Two-electron density-matrix bounds for HSN⁻, (9e, 7o)

The model geometry is Cs, with these bond lengths in Å: N–S 1.58; S–H 1.52. Angle: H–S–N 114°. H is the Coulomb Hamiltonian of 9 electrons in the 7 natural orbitals of a ²A″ CASSCF/cc-pVDZ solution, with 8 inner orbitals (7 a′, 1 a″) kept full. This finite model is defined by its integrals in double precision, and its lower bounds say nothing about the continuum.

Orbitals (Cs labels; main atomic weights):
1 (a′): σ(S–H); S 3p 57%, H 1s 36%
2 (a″): π(N–S); S 3p 83%, N 2p 17%
3 (a′): σ(N–S); N 2p 53%, S 3p 45%
4 (a′): nonbonding; N 2p 71%, H 1s 21%
5 (a″): π*(N–S); N 2p 81%, S 3p 16%
6 (a′): σ*(S–H); S 3p 34%, H 1s 31%
7 (a′): σ*(N–S); S 3p 42%, N 2p 35%

The determinant Φ with occupations |2222100⟩ and unpaired spins up lies at −452.4354 hartree. E is H's lowest doublet eigenvalue, in millihartree (mEh) from there, and −E will be called the correlation energy. How closely does each positivity condition bound E, and what does it forbid?

Energy bounds are rounded outwards (lower ones down, upper ones up). The gaps and percentages that follow come from the printed numbers, and are rounded down where marked ≥.

⟨H⟩ is linear in the one- and two-electron density matrices (the moments), so its minimum under conditions that every state obeys is a lower bound, here certified in interval arithmetic. The minimizing moments are called the optimum. With annihilators a, occupations n = a†a and their total N, ⟨B†B⟩ ≥ 0 for any linear combination B of monomials aa (D), a†a† (Q) or a†a (G). For aaa (T1) or a†aa (T2), the three-electron terms cancel in ⟨B†B + BB†⟩ ≥ 0. With S_z = S = 1/2, the sum rules are ⟨X(N↑ − 5)⟩ = ⟨X(N↓ − 4)⟩ = ⟨XS₊⟩ = 0 for X = 1 or a†a. They fix 10 ↑↑, 20 ↑↓ and 6 ↓↓ electron pairs, and 1, 6 and 3 hole pairs. The 923 distinct moments fill blocks of these sizes.
operators | A′ | A″
D, Q, ΔS_z = 0 | 29 | 20
D, Q, ΔS_z = ±1 | 11 | 10
G, ΔS_z = 0 | 58 | 40
G, ΔS_z = ±1 | 29 | 20
T1, ΔS_z = ±1/2 | 75 | 72
T1, ΔS_z = ±3/2 | 15 | 20
T2, ΔS_z = ±1/2 | 260 | 230
T2, ΔS_z = ±3/2 | 75 | 72

H couples Φ by V = 127 mEh to a function with occupations |2220120⟩ that lies Δ = 738 above it, so those two alone reach about Δ/2 − √(V² + Δ²/4) = −21. Full CI (240 ²A″ functions) gives a state Ψ with the leading weights |2222100⟩ 0.940, |2220120⟩ 0.018, |2211111⟩ 0.010, |2121210⟩ 0.0076, |2202102⟩ 0.0065, |2112201⟩ 0.0051 and occupations 1.991, 1.985, 1.966, 1.938, 1.015, 0.070, 0.035. Ψ proves E ≤ −75.405 and is numerically exact, so a lower bound's gap to that is its own slack. Among cheaper upper bounds, CISD (73 functions) gives −71.0, CISDT (170 functions) gives −72.7 and CISDTQ (231 functions) gives −75.392, with excitations counted by orbital occupations.

In the ladder, Pauli caps each spin orbital at one electron. An eigenvalue is the least value of a condition's mean square over B with coefficients of norm 1, and the last column has those below −10⁻⁵ of the next two conditions, at each optimum.
conditions | E ≥ | gap | gap over −E | seconds | eigenvalues
D | −4945 | 4869.595 | 6458% | 0.3 | Q −3.5, G −16
D+Pauli | −3628 | 3552.595 | 4711% | 0.3 | Q −1.0, G −6.4
DQ | −401 | 325.595 | 432% | 0.3 | G −0.91, T1 −0.28
DG | −89.38 | 13.975 | 19% | 0.4 | Q −0.035, T1 −0.028
DQG | −79.75 | 4.345 | 5.8% | 0.5 | T1 −0.0039, T2 −0.0055
DQG+T1 | −78.30 | 2.895 | 3.8% | 0.9 | T2 −0.0028
DQG+T2 | −75.779 | 0.374 | 0.50% | 5.9 | –
DQG+T1+T2 | −75.779 | 0.374 | 0.50% | 6.6 | –

D alone lets orbital 1 [σ(S–H)] hold 3.88 electrons, and Pauli closes 27% of the D gap.

The D+Pauli optimum violates Q, for example on orbital 1 [σ(S–H)]. For B = a†₁↑a†₁↓, B†B = (1−n₁↑)(1−n₁↓) = 1 − n₁↑ − n₁↓ + n₁↑n₁↓ has the mean 0.003 in Ψ, but −0.830 in that optimum. In all, Q closes 91% of the D+Pauli gap. Imposing this inequality alone gives E ≥ −3519, or 3.4% of the gain from Q.

The DQ optimum violates G, for example on orbitals 3 [σ(N–S)], 4 [nonbonding], 6 [σ*(S–H)] and 7 [σ*(N–S)]. Take B₁ = a†₇↑a₃↑, B₂ = a†₆↑a₄↑ and B₃ = a†₃↓a₇↓.
rounded mean of | Ψ | DQ
B₁†B₁ = n₃↑(1−n₇↑) = n₃↑ − n₃↑n₇↑ | 0.981 | 0.864
B₂†B₂ = n₄↑(1−n₆↑) = n₄↑ − n₄↑n₆↑ | 0.963 | 0.842
B₃†B₃ = (1−n₃↓)n₇↓ = n₇↓ − n₃↓n₇↓ | 0.016 | 0.135
B₁†B₂ = a†₃↑a₇↑a†₆↑a₄↑ = −a†₃↑a†₆↑a₇↑a₄↑ | 0.016 | 0.001
B₁†B₃ = a†₃↑a₇↑a†₃↓a₇↓ = a†₃↑a†₃↓a₇↓a₇↑ | −0.083 | −0.334
B₂†B₃ = a†₄↑a₆↑a†₃↓a₇↓ = −a†₃↓a†₄↑a₇↓a₆↑ | −0.055 | −0.333
For B = B₁ + B₂ + 2B₃, the last column gives ⟨B†B⟩ = 0.864 + 0.842 + 4×0.135 + 2×0.001 − 4×0.334 − 4×0.333 = −0.420, against 1.488 in Ψ. In all, G closes 99% of the DQ gap. Imposing this 3×3 block alone gives E ≥ −391, or 3.1% of the gain from G. All of G on these 4 orbitals gives E ≥ −251.4, or 47% of that gain.

The DG optimum violates Q, for example on orbitals 1 [σ(S–H)], 4 [nonbonding] and 6 [σ*(S–H)]. Take B₁ = a†₆↑a†₆↓, B₂ = a†₄↑a†₄↓ and B₃ = a†₁↑a†₁↓.
rounded mean of | Ψ | DG
B₁†B₁ = (1−n₆↑)(1−n₆↓) = 1 − n₆↑ − n₆↓ + n₆↑n₆↓ | 0.953 | 0.945
B₂†B₂ = (1−n₄↑)(1−n₄↓) = 1 − n₄↑ − n₄↓ + n₄↑n₄↓ | 0.020 | 0.022
B₃†B₃ = (1−n₁↑)(1−n₁↓) = 1 − n₁↑ − n₁↓ + n₁↑n₁↓ | 0.003 | 0.007
B₁†B₂ = a₆↓a₆↑a†₄↑a†₄↓ = a†₄↑a†₄↓a₆↓a₆↑ | −0.133 | −0.152
B₁†B₃ = a₆↓a₆↑a†₁↑a†₁↓ = a†₁↑a†₁↓a₆↓a₆↑ | −0.050 | −0.103
B₂†B₃ = a₄↓a₄↑a†₁↑a†₁↓ = a†₁↑a†₁↓a₄↓a₄↑ | 0.007 | −0.002
For B = B₁ + 3B₂ + 3B₃, the last column gives ⟨B†B⟩ = 0.945 + 9×0.022 + 9×0.007 − 6×0.152 − 6×0.103 − 18×0.002 = −0.360, against 0.188 in Ψ. In all, Q closes 69% of the DG gap. Imposing this 3×3 block alone gives E ≥ −87.25, or 22% of the gain from Q. All of Q on these 3 orbitals gives E ≥ −85.09, or 45% of that gain.

The DQG optimum violates T1, for example on orbitals 1 [σ(S–H)], 4 [nonbonding] and 6 [σ*(S–H)]. For B = a₆↓a₄↓a₁↓ (braces are anticommutators), {B†, B} = n₁↓n₄↓n₆↓ + (1−n₁↓)(1−n₄↓)(1−n₆↓) = 1 − n₁↓ − n₄↓ − n₆↓ + n₁↓n₄↓ + n₁↓n₆↓ + n₄↓n₆↓ has the mean 0.0006 in Ψ, but −0.0013 in that optimum. In all, T1 closes 33% of the DQG gap. Imposing this inequality alone gives E ≥ −79.66, or 6.2% of the gain from T1. All of T1 on these 3 orbitals gives E ≥ −79.62, or 9.0% of that gain.

The DQG optimum violates T2, for example on orbitals 3 [σ(N–S)], 4 [nonbonding], 6 [σ*(S–H)] and 7 [σ*(N–S)]. Take B₁ = a†₇↑a₆↓a₄↓ and B₂ = a†₇↑a₇↓a₃↓.
rounded mean of | Ψ | DQG
{B₁†, B₁} = n₄↓n₆↓(1−n₇↑) + (1−n₄↓)(1−n₆↓)n₇↑ = n₇↑ + n₄↓n₆↓ − n₄↓n₇↑ − n₆↓n₇↑ | 0.0041 | 0.0002
{B₂†, B₂} = n₃↓(1−n₇↑)n₇↓ + (1−n₃↓)n₇↑(1−n₇↓) | 0.0014 | 0.0000
{B₁†, B₂} = [(1−n₇↑) + n₇↑]a†₄↓a†₆↓a₇↓a₃↓ = a†₄↓a†₆↓a₇↓a₃↓ | −0.0004 | −0.0014
In the last column B₂ has a mean square of about zero, which by Cauchy–Schwarz leaves no room for such a cross term. For B = B₁ + B₂, ⟨B†B + BB†⟩ = 0.0002 + 0.0000 − 2×0.0014 = −0.0026, against 0.0047 in Ψ. In all, T2 closes 91% of the DQG gap. Imposing this 2×2 block alone gives E ≥ −79.69, or 1.5% of the gain from T2. All of T2 on these 4 orbitals gives E ≥ −79.36, or 9.8% of that gain.

The DQG+T1 optimum violates T2, for example on orbitals 2 [π(N–S)] and 5 [π*(N–S)]. For B = a†₂↑a₅↓a₂↓, {B†, B} = (1−n₂↑)n₂↓n₅↓ + n₂↑(1−n₂↓)(1−n₅↓) = n₂↑ − n₂↑n₂↓ − n₂↑n₅↓ + n₂↓n₅↓ has the mean 0.0002 in Ψ, but −0.0004 in that optimum. In all, T2 closes 87% of the DQG+T1 gap. Imposing this inequality alone gains next to nothing. All of T2 on these 2 orbitals gives E ≥ −78.27, or 1.2% of the gain from T2.

The optima's moments, here and above, are uncertified. In this selection, n with no arrow counts both spins, and S is an orbital's spin.
rounded mean of | Ψ | DQG+T1+T2 | DQG+T1 | DQG | DQ
n₁ | 1.991 | 1.991 | 1.990 | 1.989 | 1.976
n₂ | 1.985 | 1.984 | 1.982 | 1.981 | 1.816
n₃ | 1.966 | 1.965 | 1.964 | 1.963 | 1.730
n₄ | 1.938 | 1.938 | 1.933 | 1.930 | 1.707
n₅ | 1.015 | 1.015 | 1.019 | 1.022 | 1.190
n₆ | 0.070 | 0.071 | 0.074 | 0.076 | 0.309
n₇ | 0.035 | 0.036 | 0.039 | 0.040 | 0.271
a†₆↑a†₆↓a₄↓a₄↑ | −0.133 | −0.134 | −0.138 | −0.138 | −0.315
a†₇↑a†₇↓a₃↓a₃↑ | −0.083 | −0.084 | −0.088 | −0.089 | −0.334
a†₆↑a†₆↓a₁↓a₁↑ | −0.050 | −0.050 | −0.055 | −0.056 | −0.062
S₃·S₇ | −0.012 | −0.012 | −0.013 | −0.013 | −0.001
S₄·S₆ | −0.012 | −0.012 | −0.013 | −0.013 | −0.033

So −75.779 ≤ E ≤ −75.405. CISD provably holds at least 71.0/79.75 ≥ 89.0% of the correlation energy by DQG, and 71.0/75.779 ≥ 93.6% by DQG+T1+T2.